The Jordan–Wigner solution of the transverse-field Ising model on a triangle

Each site has a spin ½ with Pauli matrices X, Y, Z, and a string is a product of these. Enclose the lowest eigenvalue E₀ of
  (a) H = −3X₁X₂ − 3X₂X₃ − 3X₁X₃ − Z₁ − Z₂ − Z₃
  (b) H = −X₁X₂ − X₂X₃ − X₁X₃ − 2Z₁ − 2Z₂ − 2Z₃

(a) Let aⱼ = Z₁⋯Zⱼ₋₁Xⱼ and bⱼ = Z₁⋯Zⱼ₋₁Yⱼ, which all anticommute and square to 1. The parity Π = Z₁Z₂Z₃ commutes with H. Then X₁X₂ = ia₂b₁, X₂X₃ = ia₃b₂, X₁X₃ = −ia₁b₃Π, Z₁ = −ia₁b₁, Z₂ = −ia₂b₂, Z₃ = −ia₃b₃. So H = Σ Mⱼₖ iaⱼbₖ in each sector. Rotating the a's and the b's separately makes M diagonal, so the levels are Σ ±ε over its singular values ε. The level −Σε has Π = sign det M, and each change of a sign flips Π.

For Π = 1, M = [[1, 0, 3], [−3, 1, 0], [0, −3, 1]] and MMᵀ = [[10, −3, 3], [−3, 10, −3], [3, −3, 10]], with characteristic polynomial x³ − 30x² + 273x − 784 = (x − 16)(x − 7)². Its roots x = ε² give
  ε² = 16, so ε = 4
  ε² = 7, so ε = √7, twice
As det M = 28, no mode need be excited. The lowest level is −√7 − √7 − 4 = −4 − 2√7 ≈ −9.2915.

For Π = −1, M = [[1, 0, −3], [−3, 1, 0], [0, −3, 1]] and MMᵀ = [[10, −3, −3], [−3, 10, −3], [−3, −3, 10]], with characteristic polynomial x³ − 30x² + 273x − 676 = (x − 13)²(x − 4). Its roots x = ε² give
  ε² = 13, so ε = √13, twice
  ε² = 4, so ε = 2
As det M = −26, no mode need be excited. The lowest level is −2 − √13 − √13 = −2 − 2√13 ≈ −9.2111.

So E₀ = −4 − 2√7 ≈ −9.2915, and the ground state has Π = 1. The term-by-term bound, −12, is 29% too low.

(b) For Π = 1, M = [[2, 0, 1], [−1, 2, 0], [0, −1, 2]] and MMᵀ = [[5, −2, 2], [−2, 5, −2], [2, −2, 5]], with characteristic polynomial x³ − 15x² + 63x − 81 = (x − 9)(x − 3)². Its roots x = ε² give
  ε² = 9, so ε = 3
  ε² = 3, so ε = √3, twice
As det M = 9, no mode need be excited. The lowest level is −√3 − √3 − 3 = −3 − 2√3 ≈ −6.4641.

For Π = −1, M = [[2, 0, −1], [−1, 2, 0], [0, −1, 2]] and MMᵀ = [[5, −2, −2], [−2, 5, −2], [−2, −2, 5]], with characteristic polynomial x³ − 15x² + 63x − 49 = (x − 7)²(x − 1). Its roots x = ε² give
  ε² = 7, so ε = √7, twice
  ε² = 1, so ε = 1
As det M = 7, the lowest mode must be excited. The lowest level is −√7 − √7 + 1 = 1 − 2√7 ≈ −4.2915.

So E₀ = −3 − 2√3 ≈ −6.4641, and the ground state has Π = 1. The term-by-term bound, −9, is 39% too low.